Traces of powers of H for the XY model on a triangle

Each site has a spin ½ with Pauli matrices X, Y, Z, and a string is a product of these. From symmetries and four moments of the spectrum, bound the lowest eigenvalue E₀ of
  (a) H = 3X₁X₂ + 3X₁X₃ + 3X₂X₃ + 2Y₁Y₂ + 2Y₁Y₃ + 2Y₂Y₃
  (b) H = −X₁X₂ − X₁X₃ − X₂X₃ − 2Y₁Y₂ − 2Y₁Y₃ − 2Y₂Y₃
  (c) H = 3X₁X₂ + X₁X₃ + X₂X₃ + 2Y₁Y₂ + 2Y₁Y₃ + 2Y₂Y₃

Bounds are rounded outwards (lower ones down, upper ones up). Percentages come from the rounded numbers as printed.

(a) Let τ be the trace divided by 8, which picks out the constant term. Then τ(H) = 0 and τ(H²) = 9 + 9 + 9 + 4 + 4 + 4 = 39. The commuting pairs give
  2(3X₁X₂)(3X₁X₃) = 18X₂X₃
  2(3X₁X₂)(3X₂X₃) = 18X₁X₃
  2(3X₁X₂)(2Y₁Y₂) = −12Z₁Z₂
  2(3X₁X₃)(3X₂X₃) = 18X₁X₂
  2(3X₁X₃)(2Y₁Y₃) = −12Z₁Z₃
  2(3X₂X₃)(2Y₂Y₃) = −12Z₂Z₃
  2(2Y₁Y₂)(2Y₁Y₃) = 8Y₂Y₃
  2(2Y₁Y₂)(2Y₂Y₃) = 8Y₁Y₃
  2(2Y₁Y₃)(2Y₂Y₃) = 8Y₁Y₂
so H² = 39 + 18X₂X₃ + 18X₁X₃ − 12Z₁Z₂ + 18X₁X₂ − 12Z₁Z₃ − 12Z₂Z₃ + 8Y₂Y₃ + 8Y₁Y₃ + 8Y₁Y₂. Pairing equal strings, τ(H³) = 3·18 + 3·18 + 3·18 + 2·8 + 2·8 + 2·8 = 210 and τ(H⁴) = 39² + 18² + 18² + 12² + 18² + 12² + 12² + 8² + 8² + 8² = 3117.

By Samuelson's inequality, a value taken by a fraction w of a list is within √(variance·(1/w − 1)) of its mean. With w = 1/8, E₀ ≥ −√(39·7) = −√273 ≥ −16.5228. But X₁X₂X₃ and Z₁Z₂Z₃ commute with H and anticommute with each other, so every level is at least double. Then w = 1/4 and E₀ ≥ −3√13 ≥ −10.8167.

The same inequality holds for the spectrum of (H − 4)². For (H − a)², the mean is τ(H²) + a² and the variance is τ(H⁴) − τ(H²)² − 4aτ(H³) + 4a²τ(H²). Here the mean is 39 + 16 = 55 and the variance is 3117 − 1521 − 3360 + 2496 = 732. So (E₀ − 4)² ≤ 55 + √(732·3) = 55 + 6√61, and E₀ ≥ −6.0927.

The best mixed state proportional to (H − b)² has as its energy the lower root of τ(H²)x² − τ(H³)x − τ(H²)². From 39x² − 210x − 1521 = 0, E₀ ≤ −4.1083. To do better, take the state (unnormalized, with Z = 1 on ↑):
  |↑↓↓⟩ − |↓↓↑⟩ on sites 1, 2 and 3, with ⟨X₁X₂⟩ = ⟨Y₁Y₂⟩ = ⟨X₂X₃⟩ = ⟨Y₂Y₃⟩ = 0, ⟨X₁X₃⟩ = ⟨Y₁Y₃⟩ = −1
This gives ⟨H⟩ = 3·(−1) + 2·(−1) = −5.

Hence −6.0927 ≤ E₀ ≤ −5, a gap of 22% of the trial energy's depth below the spectrum's mean (at 0). Numerically (uncertified) E₀ ≈ −5.0000, so the lower bound has all of the slack.

(b) Here τ(H²) = 1 + 1 + 1 + 4 + 4 + 4 = 15. The commuting pairs give
  2(−X₁X₂)(−X₁X₃) = 2X₂X₃
  2(−X₁X₂)(−X₂X₃) = 2X₁X₃
  2(−X₁X₂)(−2Y₁Y₂) = −4Z₁Z₂
  2(−X₁X₃)(−X₂X₃) = 2X₁X₂
  2(−X₁X₃)(−2Y₁Y₃) = −4Z₁Z₃
  2(−X₂X₃)(−2Y₂Y₃) = −4Z₂Z₃
  2(−2Y₁Y₂)(−2Y₁Y₃) = 8Y₂Y₃
  2(−2Y₁Y₂)(−2Y₂Y₃) = 8Y₁Y₃
  2(−2Y₁Y₃)(−2Y₂Y₃) = 8Y₁Y₂
so H² = 15 + 2X₂X₃ + 2X₁X₃ − 4Z₁Z₂ + 2X₁X₂ − 4Z₁Z₃ − 4Z₂Z₃ + 8Y₂Y₃ + 8Y₁Y₃ + 8Y₁Y₂. Pairing equal strings, τ(H³) = −2 − 2 − 2 − 2·8 − 2·8 − 2·8 = −54 and τ(H⁴) = 15² + 2² + 2² + 4² + 2² + 4² + 4² + 8² + 8² + 8² = 477.

With w = 1/8, E₀ ≥ −√(15·7) = −√105 ≥ −10.2470. Again every level is at least double. Then w = 1/4 and E₀ ≥ −3√5 ≥ −6.7083.

The same inequality holds for the spectrum of (H − 3/2)². Here the mean is 15 + 9/4 = 69/4 and the variance is 477 − 225 + 324 + 135 = 711. So (E₀ − 3/2)² ≤ 69/4 + √(711·3) = 69/4 + 3√237, and E₀ ≥ −6.4646.

From 15x² + 54x − 225 = 0, E₀ ≤ −6.0708. To do better, take the state:
  |↑↑↑⟩ − 2|↑↓↓⟩ − 2|↓↑↓⟩ − 2|↓↓↑⟩ on sites 1, 2 and 3, with ⟨X₁X₂⟩ = ⟨X₁X₃⟩ = ⟨X₂X₃⟩ = 4/13, ⟨Y₁Y₂⟩ = ⟨Y₁Y₃⟩ = ⟨Y₂Y₃⟩ = 12/13
This gives ⟨H⟩ = −4/13 − 4/13 − 4/13 − 2·(12/13) − 2·(12/13) − 2·(12/13) = −84/13 ≤ −6.4615.

Hence −6.4646 ≤ E₀ ≤ −6.4615, a gap of 0.048% of the trial energy's depth below the spectrum's mean (at 0). Numerically E₀ ≈ −6.46410, so the upper bound has 84% of the slack.

(c) Here τ(H²) = 9 + 1 + 1 + 4 + 4 + 4 = 23. The commuting pairs give
  2(3X₁X₂)(X₁X₃) = 6X₂X₃
  2(3X₁X₂)(X₂X₃) = 6X₁X₃
  2(3X₁X₂)(2Y₁Y₂) = −12Z₁Z₂
  2(X₁X₃)(X₂X₃) = 2X₁X₂
  2(X₁X₃)(2Y₁Y₃) = −4Z₁Z₃
  2(X₂X₃)(2Y₂Y₃) = −4Z₂Z₃
  2(2Y₁Y₂)(2Y₁Y₃) = 8Y₂Y₃
  2(2Y₁Y₂)(2Y₂Y₃) = 8Y₁Y₃
  2(2Y₁Y₃)(2Y₂Y₃) = 8Y₁Y₂
so H² = 23 + 6X₂X₃ + 6X₁X₃ − 12Z₁Z₂ + 2X₁X₂ − 4Z₁Z₃ − 4Z₂Z₃ + 8Y₂Y₃ + 8Y₁Y₃ + 8Y₁Y₂. Pairing equal strings, τ(H³) = 3·2 + 6 + 6 + 2·8 + 2·8 + 2·8 = 66 and τ(H⁴) = 23² + 6² + 6² + 12² + 2² + 4² + 4² + 8² + 8² + 8² = 973.

With w = 1/8, E₀ ≥ −√(23·7) = −√161 ≥ −12.6886. Again every level is at least double. Then w = 1/4 and E₀ ≥ −√69 ≥ −8.3067.

The same inequality holds for the spectrum of (H − 3)². Here the mean is 23 + 9 = 32 and the variance is 973 − 529 − 792 + 828 = 480. So (E₀ − 3)² ≤ 32 + √(480·3) = 32 + 12√10, and E₀ ≥ −5.3635.

From 23x² − 66x − 529 = 0, E₀ ≤ −3.5710. To do better, take the state:
  |↑↓↓⟩ − |↓↑↓⟩ on sites 1, 2 and 3, with ⟨X₁X₂⟩ = ⟨Y₁Y₂⟩ = −1, ⟨X₁X₃⟩ = ⟨Y₁Y₃⟩ = ⟨X₂X₃⟩ = ⟨Y₂Y₃⟩ = 0
This gives ⟨H⟩ = 3·(−1) + 2·(−1) = −5.

Hence −5.3635 ≤ E₀ ≤ −5, a gap of 7.3% of the trial energy's depth below the spectrum's mean (at 0). Numerically E₀ ≈ −5.0000, so the lower bound has all of the slack.